Conditions for an energy difference from 2-RDM bounds: 10 electrons in 7 orbitals of formyl chloride with its C–Cl bond stretched to 2.40 Å

Formyl chloride (CHClO, SMILES O=CCl), with its C–Cl bond stretched from 1.74 to 2.40 Å. Bond lengths in Å: O–C 1.18; C–H 1.10. We keep 10 electrons in 7 atom-centred combinations of RHF/6-31G orbitals, and freeze the other 22. They are 1 = s(Cl), 2 = sp(C→H), 3 = s(H), 4 = p(O), 5 = sp(C), 6 = p(Cl→C), 7 = p(Cl).

H = Σ h_pq E_pq + ½ Σ (pq|rs)(E_pq E_rs − δ_qr E_ps), where E_pq = a_p†a_q + b_p†b_q, and a and b annihilate up and down electrons. Our bounds are for this finite model, defined by these rounded integrals, with h_pq = h_qp, (pq|rs) = (qp|rs) = (rs|pq) and all others zero. Repulsion integrals under 4 were replaced by their mean field. All energies are in millihartree.
h11 = −4012, h22 = −3531, h33 = −2654, h44 = −3000, h55 = −3456, h66 = −3559, h77 = −3404, h13 = −6, h14 = −8, h15 = −15, h16 = −281, h17 = −4, h23 = −407, h24 = −56, h25 = −130, h26 = −20, h27 = −6, h34 = 35, h35 = 52, h36 = −14, h37 = 5, h45 = 151, h46 = 11, h56 = −84, h57 = −6, h67 = −3
(11|11) = 589, (11|22) = 205, (11|33) = 164, (11|44) = 156, (11|55) = 232, (11|66) = 519, (11|77) = 522, (22|22) = 826, (22|33) = 494, (22|44) = 334, (22|55) = 621, (22|66) = 248, (22|77) = 212, (33|33) = 822, (33|44) = 245, (33|55) = 364, (33|66) = 186, (33|77) = 171, (44|44) = 837, (44|55) = 367, (44|66) = 178, (44|77) = 162, (55|55) = 690, (55|66) = 287, (55|77) = 238, (66|66) = 546, (66|77) = 470, (77|77) = 519
(16|16) = 102, (17|17) = 111, (23|23) = 11, (25|25) = 75, (35|35) = 10, (45|45) = 4, (56|56) = 6, (67|67) = 32
(11|15) = 6, (11|16) = −26, (11|25) = 21, (11|26) = −7, (11|35) = 8, (11|46) = −5, (11|56) = −7, (22|12) = −6, (22|13) = −4, (22|15) = −17, (22|16) = 39, (22|17) = 7, (22|23) = 7, (22|24) = −14, (22|25) = −23, (22|26) = −5, (22|27) = −7, (22|45) = 10, (22|56) = −12, (22|57) = 6, (22|67) = 5, (33|13) = −6, (33|15) = −7, (33|16) = 23, (33|17) = 9, (33|23) = 12, (33|24) = −8, (33|25) = −37, (33|35) = −39, (33|36) = −5, (33|56) = −4, (33|57) = 5, (33|67) = 5, (44|15) = −9, (44|16) = 21, (44|17) = −7, (44|23) = −4, (44|24) = −4, (44|25) = −32, (44|26) = 4, (44|34) = 9, (44|35) = 12, (44|45) = 10, (44|46) = −5, (44|47) = −4, (44|56) = −5, (44|67) = −5, (55|12) = −5, (55|15) = −18, (55|16) = 49, (55|23) = −7, (55|25) = 16, (55|27) = −4, (55|35) = 27, (55|45) = 5, (55|56) = −6, (66|15) = 4, (66|16) = 39, (66|25) = 30, (66|26) = −4, (66|35) = 11, (66|45) = 4, (66|46) = −4, (77|16) = 13, (77|25) = 21, (77|26) = −5, (77|35) = 8, (77|46) = −4
(15|16) = −7, (16|25) = 8, (16|56) = 9, (17|67) = 16, (23|35) = −5, (24|25) = 5, (25|35) = 6, (25|56) = 6

Let Δ be the energy of the lowest doublet with 9 electrons less that of the lowest singlet with 10, which is an ionization energy within these orbitals. The difference of two lower bounds only estimates Δ. A rigorous window takes each lower bound against the other state's upper bound, so its width is the sum of the two gaps. Which conditions narrow it? The variational 2-RDM (two-electron reduced density matrix) lower bound, or bootstrap, is a semidefinite program. Its unknowns are the one- and two-body moments (expectation values), and it minimizes ⟨H⟩ under conditions that the true state meets. The moments that it finds, the minimizer, need not be those of any state. They can be taken real, and averaged over spin rotations. For an open shell, averaging over rotations makes the program smaller but the bound weaker. We start with the sum rules ⟨N⟩ = 10, ⟨E_pq N⟩ = 10⟨E_pq⟩ and ⟨S²⟩ = 0 for the singlet, or ⟨N⟩ = 9, ⟨E_pq N⟩ = 9⟨E_pq⟩ and ⟨S²⟩ = ¾ for the doublet, and with ⟨O†O⟩ ≥ 0 for every O that removes two electrons (the P condition), adds two (Q) or moves one (G). At each step we try further conditions, going on to larger ones, up to a limit, if none gains much. We shortlist them by their results, and from that list keep for both states the cheapest that narrows the window at least nine tenths as much as the best. Where a cost differs between the states we give the larger.

For orbital 1, say, α1 = a1†a1, β1 = b1†b1, α1′ = 1 − α1, n1 = E11, m1 = 2 − n1, q1 = n1 − 1, S1 is its spin, and z1 and s1 project on zero and single occupation. Numbers are computed in floating point unless they are called proved. Proved bounds are rounded outwards. Unproved energies and gains can be off by 1 in their last digit, as we round them so that they add up. Working uses the printed numbers, an expectation value given without working uses the unrounded moments, and a 0 may be a small number rounded.

The upper bounds come from trial states. Their main configurations are given as the number of electrons in each orbital, with their weights rounded down.
With 10 electrons, the lowest singlet eigenvector is at −21294.476, with 2112112 23.6%, 2202112 13.4%, 2112022 9.9%, 2111122 8.7%, 2111212 7.5%, 2202022 6.8%.
With 9 electrons, the lowest doublet eigenvector is at −20903.590, with 2111121 24.5%, 2201121 16.1%, 2112021 15.3%, 2202021 12.5%, 2112111 6.8%, 2202111 4.5%.
They put Δ at 390.886.

Step 1. P, Q and G leave gaps of 2.016 and 9.932. So the difference of the two lower bounds has an error of −7.916, and the window on Δ has width 11.948.

We look at the singlet. We show a few of the moments, rounded, in units of 10⁻⁴. We mostly pick ones that differ a lot from the trial state's, or that a test below depends on.
moment | meaning | trial state | minimizer
S2·S4 | spin correlation of sp(C→H) and p(O) | −61 | −104
S2·S5 | spin correlation of sp(C→H) and sp(C) | 89 | 126
S3·S4 | spin correlation of s(H) and p(O) | 4 | 44
S3·S5 | spin correlation of s(H) and sp(C) | −115 | −146
S3·S6 | spin correlation of s(H) and p(Cl→C) | −257 | −279
E24 | an electron from p(O) to sp(C→H) | 579 | 605
E52² | a pair from sp(C→H) to sp(C) | −130 | −247
Against the trial state, the minimizer changes the terms of H that move no electrons by −2.77. Among the others, it saves most on moving a pair from sp(C→H) to sp(C) (−0.88), then an electron from p(O) to sp(C→H) (−0.48).

We look at the doublet.
moment | meaning | trial state | minimizer
q7 | excess electrons in p(Cl) | 29 | 1327
s7 | p(Cl) singly occupied | 9966 | 8669
m6q7 | holes in p(Cl→C) times excess electrons in p(Cl) | 30 | 1486
E61 | an electron from s(Cl) to p(Cl→C) | −101 | 187
E54m4 | an electron from p(O) to sp(C), times holes in p(O) | −1529 | −1377
Against the trial state, the minimizer changes the terms of H that move no electrons by −7.93. Among the others, it saves most on moving an electron from s(Cl) to p(Cl→C) (−6.85), then an electron from sp(C→H) to p(O) (−2.09).

To find the numbered tests, we scan thousands of simple inequalities at the minimizer, and pick a few that it breaks, favouring short ones with a large estimated gain.

(1) X = m1 + m6 − q7, or 5 less the electrons in s(Cl), p(Cl→C) and p(Cl), takes integer values, so X² ≥ X.
⟨X⟩ = ⟨m1 + m6 − q7⟩ = 63 + 3682 − 1327 = 2418
⟨X²⟩ = ⟨1 + m1 + m6 + 2 z1 + 2 z6 − s7 + 2 m1m6 − 2 m1q7 − 2 m6q7⟩ = 10000 + 63 + 3682 + 2(3) + 2(77) − 8669 + 2(16) − 2(55) − 2(1486) = 2186
⟨½X(X − 1)⟩ = ½(2186) − ½(2418) = −116, which is impossible. The trial state gives 40.

Erdahl's T1 condition is ⟨O†O + OO†⟩ ≥ 0 for any sum O of products of three annihilators. The three-body terms cancel.
(2) This tests the amplitude for moving an electron from p(O) to sp(C) with the T1 operators u = a4a5b5, v = a4b4a5 and w = a2b2a4, writing (u,v) for ⟨u†v + vu†⟩.
(u,u) = ⟨α4α5β5 + α4′α5′β5′⟩ = ⟨½ − ½ s5 + ½ q4q5⟩ = 5000 − ½(6053) + ½(−3099) = 424
(v,v) = ⟨α4β4α5 + α4′β4′α5′⟩ = ⟨½ − ½ s4 + ½ q4q5⟩ = 5000 − ½(5556) + ½(−3099) = 672.5
(w,w) = ⟨α2β2α4 + α2′β2′α4′⟩ = ⟨½ − ½ s2 + ½ q2q4⟩ = 5000 − ½(5385) + ½(1375) = 2995
(u,v) = ⟨b5†b4 − b5†b4α4 − b5†b4α5⟩ = ⟨−½ E54n5 + ½ E54m4⟩ = −½(−2498) + ½(−1377) = 560.5
(u,w) = ⟨a5†b5†b2a2⟩ = ⟨½ E52²⟩ = ½(−317) = −158.5
(v,w) = ⟨−a5†b4†b2a2⟩ = ⟨−½ E42E52⟩ = −½(−274) = 137
For O = 10u − 8v + w, (O,O) = 100(424) + 64(672.5) + 2995 − 160(560.5) + 20(−158.5) − 16(137) = −6607, which is impossible. The trial state gives 8788.

T2 is like T1, but for products of a creator followed by two annihilators. Braces limit O to some orbitals. Three sets in braces give the orbitals for each of O's three factors. Doublet or quartet limits O to that spin. We can ask that a few orbitals have a positive reduced density matrix, with only the electron numbers and spins that the other orbitals can complete. Its higher moments are new unknowns, shared with any other condition on those orbitals.
A condition's cost is its number of Lagrange multipliers: one for an equation or inequality, and r(r + 1)/2 for each spin block with r rows, which makes 3724 for P, Q and G. Its gain is the rise in the bound when we add it and solve again.
To search for good orbitals for a type of condition, we estimate the gains of many choices for one state, solve with up to three of the most promising, and list the best for that state. Other candidates may just take the orbitals of a numbered test. In all we solve with 13 conditions, and list 8.
condition | cost | singlet's gain | doublet's gain | error | width
(2) with any coefficients | 6 | 0.000 | 0.364 | −7.552 | 11.584
(1) for every choice of orbitals | 35 | 0.000 | 1.034 | −6.882 | 10.914
density matrix of {1,6,7} | 104 | 0.000 | 1.249 | −6.667 | 10.699
doublet T1 on {2,5}{3,4}{3,4,5} | 105 | 0.060 | 1.435 | −6.541 | 10.453
(2) for every choice of orbitals | 210 | 0.000 | 0.359 | −7.557 | 11.589
quartet T2 on {2,3,5,6}†{2,3,5}{3,4,5} | 300 | 0.438 | 0.640 | −7.714 | 10.870
quartet T2 on {2,4,5,6} | 300 | 0.184 | 0.610 | −7.490 | 11.154
density matrices of {2,3,6}, {4,5,6} and {4,5,7} | 312 | 0.358 | 1.813 | −6.461 | 9.777
We keep the density matrices of {2,3,6}, {4,5,6} and {4,5,7}, and the gaps become 1.658 and 8.119.

Step 2. The doublet has the larger gap.
moment | meaning | trial state | minimizer
q7 | excess electrons in p(Cl) | 29 | 851
s7 | p(Cl) singly occupied | 9966 | 9144
m6q7 | holes in p(Cl→C) times excess electrons in p(Cl) | 30 | 1005
E61 | an electron from s(Cl) to p(Cl→C) | −101 | 85
E42E54 | electrons from sp(C→H) to p(O) and from p(O) to sp(C) | −154 | −390

The negative eigenvalues of the whole T1 matrix, over spin orbitals, add up to −1268 in those units, with most weight on products of the orbitals 235 (12%), 456 (10%), 234 (9%) and 237 (8%). Those of T2 add up to −5593, led by 6†23 (4%), 6†45 (3%), 5†45 (3%) and 7†45 (3%).

(3) This tests the amplitude for moving an electron from sp(C→H) to sp(C) with the T1 operators u = a2a3a4, v = a2a3a6 and w = a3a4a5.
(u,u) = ⟨α2α3α4 + α2′α3′α4′⟩ = ⟨¼ + ¼ q2q3 + ¼ q2q4 + ¼ q3q4 + ⅓ S2·S3 + ⅓ S2·S4 + ⅓ S3·S4⟩ = 84
(v,v) = ⟨α2α3α6 + α2′α3′α6′⟩ = ⟨¼ + ¼ q2 + ¼ q3 + ¼ q2q3 − ¼ q2m6 − ¼ q3m6 + ⅓ S2·S3 + ⅓ S2·S6 + ⅓ S3·S6⟩ = 42
(w,w) = ⟨α3α4α5 + α3′α4′α5′⟩ = ⟨¼ + ¼ q3q4 + ¼ q3q5 + ¼ q4q5 + ⅓ S3·S4 + ⅓ S3·S5 + ⅓ S4·S5⟩ = 449
(u,v) = ⟨−a4†a6 + a4†a6α2 + a4†a6α3⟩ = ⟨−⅙ E46 + ⅙ E46q2 + ⅙ E46q3 − ⅙ E26E42 − ⅙ E36E43⟩ = 6
(u,w) = ⟨−a5†a2 + a5†a2α3 + a5†a2α4⟩ = ⟨−⅙ E52 + ⅙ E52q3 + ⅙ E52q4 − ⅙ E32E53 − ⅙ E42E54⟩ = 209
(v,w) = ⟨−a4†a5†a6a2⟩ = ⟨−⅙ E42E56 + ⅙ E52E46⟩ = −27
For O = 2u − v − w, (O,O) = 4(84) + 42 + 449 − 4(6) − 4(209) + 2(−27) = −87, which is impossible. The trial state gives 43.

(4) X = m6 − q7, or 3 less the electrons in p(Cl→C) and p(Cl), takes integer values, so X² ≥ X.
⟨X⟩ = ⟨m6 − q7⟩ = 3210 − 851 = 2359
⟨X²⟩ = ⟨1 + m6 + 2 z6 − s7 − 2 m6q7⟩ = 10000 + 3210 + 2(97) − 9144 − 2(1005) = 2250
⟨½X(X − 1)⟩ = ½(2250) − ½(2359) = −54.5, which is impossible. The trial state gives 39.

We solve with 21 conditions, and list 10. From a long list like this one we also drop some at random, but never the best of all for that state.
condition | cost | singlet's gain | doublet's gain | error | width
(3) with any coefficients | 6 | 0.000 | 0.265 | −6.196 | 9.512
(4) for every choice of orbitals | 21 | 0.000 | 0.172 | −6.289 | 9.605
T1 on {3}{2,5}{4,6} | 46 | 0.000 | 0.290 | −6.171 | 9.487
T2 on {4,5,6}†{2}{3,6} | 99 | 0.000 | 0.033 | −6.428 | 9.744
density matrix of {2,3,7} | 104 | 0.000 | 0.057 | −6.404 | 9.720
quartet T2 on {2,3,5,6}†{2,3,5}{3,4,5} | 300 | 0.262 | 0.640 | −6.083 | 8.875
density matrices of {1,2,3}, {1,2,4}, {1,2,5} and {2,3,7} | 416 | 0.000 | 0.058 | −6.403 | 9.719
T1 on {3,4,5}{2,3,5,6}{2,4,5,6} | 796 | 0.499 | 3.131 | −3.829 | 6.147
T1 on {2,3,4,5,6} | 875 | 0.560 | 3.204 | −3.817 | 6.013
T2 on {2,3,4,5,6}†{2,4}{3,6} | 1030 | 0.105 | 0.411 | −6.155 | 9.261
We keep T1 on {3,4,5}{2,3,5,6}{2,4,5,6}, and the gaps become 1.159 and 4.988.

Step 3. The doublet has the larger gap.
moment | meaning | trial state | minimizer
q7 | excess electrons in p(Cl) | 29 | 532
s7 | p(Cl) singly occupied | 9966 | 9456
m6q7 | holes in p(Cl→C) times excess electrons in p(Cl) | 30 | 613
E56 | an electron from p(Cl→C) to sp(C) | 4847 | 4923
E61 | an electron from s(Cl) to p(Cl→C) | −101 | −10

We solve with 9 conditions, and list 4.
condition | cost | singlet's gain | doublet's gain | error | width
quartet T2 on {4,5,6,7} | 300 | 0.002 | 0.164 | −3.667 | 5.981
density matrices of {1,2,3}, {1,2,4}, {1,2,5} and {1,2,6} | 416 | 0.000 | 0.000 | −3.829 | 6.147
T2 on {1,2,3,4,5,6}†{7}{4,5,6} | 837 | 0.000 | 0.244 | −3.585 | 5.903
density matrix of {4,5,6,7} | 847 | 0.020 | 1.496 | −2.353 | 4.631
We keep the density matrix of {4,5,6,7}, and the gaps become 1.139 and 3.492.

Step 4. The doublet has the larger gap.
moment | meaning | trial state | minimizer
q7 | excess electrons in p(Cl) | 29 | 707
s7 | p(Cl) singly occupied | 9966 | 9286
m6q7 | holes in p(Cl→C) times excess electrons in p(Cl) | 30 | 737
E51 | an electron from s(Cl) to sp(C) | 328 | 399
E61 | an electron from s(Cl) to p(Cl→C) | −101 | 49

T2′ extends T2 by letting each of its two squares add its own single annihilators, on any of the same orbitals, to O.
We solve with 25 conditions, and list 11.
condition | cost | singlet's gain | doublet's gain | error | width
quartet T2 on {2,4,5,6} | 300 | 0.065 | 0.003 | −2.415 | 4.563
doublet T1 on {2,5}{2,3,5}{1,3,4,5,6,7} | 820 | 0.042 | 0.448 | −1.947 | 4.141
quartet T2 on {2,4,5,6}†{2,4,5,6}{3,4,5,6} | 820 | 0.412 | 0.092 | −2.673 | 4.127
T2 on {2,3,4}†{2,6}{3,4,5} | 837 | 0.039 | 0.000 | −2.392 | 4.592
density matrix of {3,4,5,6} | 847 | 0.416 | 0.610 | −2.159 | 3.605
T1 on {2,3,4,5,7} | 875 | 0.024 | 0.256 | −2.121 | 4.351
T1 on {2,4}{2,3,5}{1,3,4,5,6,7} | 1516 | 0.135 | 0.912 | −1.576 | 3.584
quartet T2 on {1,2,3,4,5,6,7}†{2,4,5,6}{3,4,5,6} | 2485 | 0.761 | 0.542 | −2.572 | 3.328
T1 on {1,2,3,4,5,7} | 2695 | 0.113 | 0.746 | −1.720 | 3.772
quartet T2 on {2,3,4,5,6,7} | 4095 | 0.712 | 0.756 | −2.309 | 3.163
T2′ on {2,3,4,5,6,7}†{2,3,5}{2,3,4,5} | 5919 | 0.574 | 0.556 | −2.371 | 3.501
We keep quartet T2 on {2,3,4,5,6,7}, and the gaps become 0.427 and 2.736.

Step 5. The doublet has the larger gap.
moment | meaning | trial state | minimizer
q7 | excess electrons in p(Cl) | 29 | 653
s7 | p(Cl) singly occupied | 9966 | 9340
m6q7 | holes in p(Cl→C) times excess electrons in p(Cl) | 30 | 684
E52 | an electron from sp(C→H) to sp(C) | 359 | 395
E61 | an electron from s(Cl) to p(Cl→C) | −101 | 51

We solve with 5 conditions, and list 4.
condition | cost | singlet's gain | doublet's gain | error | width
density matrix of {3,4,5,6} | 847 | 0.127 | 0.400 | −2.036 | 2.636
density matrices of {2,3,4,6} and {3,4,5,6} | 1694 | 0.155 | 0.670 | −1.794 | 2.338
T2 on {2,3,4,6}†{2,3,4,5,6}{2,3,4,5,6} | 5870 | 0.002 | 0.072 | −2.239 | 3.089
doublet T1 | 6328 | 0.144 | 0.929 | −1.524 | 2.090
We keep doublet T1, and the gaps become 0.283 and 1.807.

Step 6. The doublet has the larger gap.
moment | meaning | trial state | minimizer
q7 | excess electrons in p(Cl) | 29 | 542
s7 | p(Cl) singly occupied | 9966 | 9452
m6q7 | holes in p(Cl→C) times excess electrons in p(Cl) | 30 | 576
E52 | an electron from sp(C→H) to sp(C) | 359 | 382
E61 | an electron from s(Cl) to p(Cl→C) | −101 | 25

We solve with 5 conditions, and list 3.
condition | cost | singlet's gain | doublet's gain | error | width
density matrices of {2,4,5,6} and {3,4,5,6} | 1694 | 0.110 | 0.467 | −1.167 | 1.513
quartet T2 on {1,2,3,4,5,6}†{2,4,5,6}{3,4,5,6} | 1830 | 0.014 | 0.004 | −1.534 | 2.072
quartet T2 on {1,2,3,4,5,6} | 4095 | 0.069 | 0.025 | −1.568 | 1.996
We keep the density matrices of {2,4,5,6} and {3,4,5,6}, and the gaps become 0.173 and 1.340.

For comparison, P, Q and G would leave 0.541 and 2.687 with all of T1 at a cost of 6958, or 0.012 and 0.203 with all of T2′ at a cost of 74781.

For the member of the multiplet with Sz = S, which S₊ annihilates, instead of the average over rotations, P, Q and G alone would cost 10675 and leave an energy gap of 5.516 for the doublet.

For the conditions that we kept, the Lagrange multipliers write H as a constant plus terms with nonnegative expectation values (a sum-of-squares certificate, too long to print). Rounding them and the trial states, checking in exact arithmetic and rounding the result outwards proves −21294.649 ≤ E(singlet) ≤ −21294.475 and −20904.931 ≤ E(doublet) ≤ −20903.590.
So 389.544 ≤ Δ ≤ 391.059.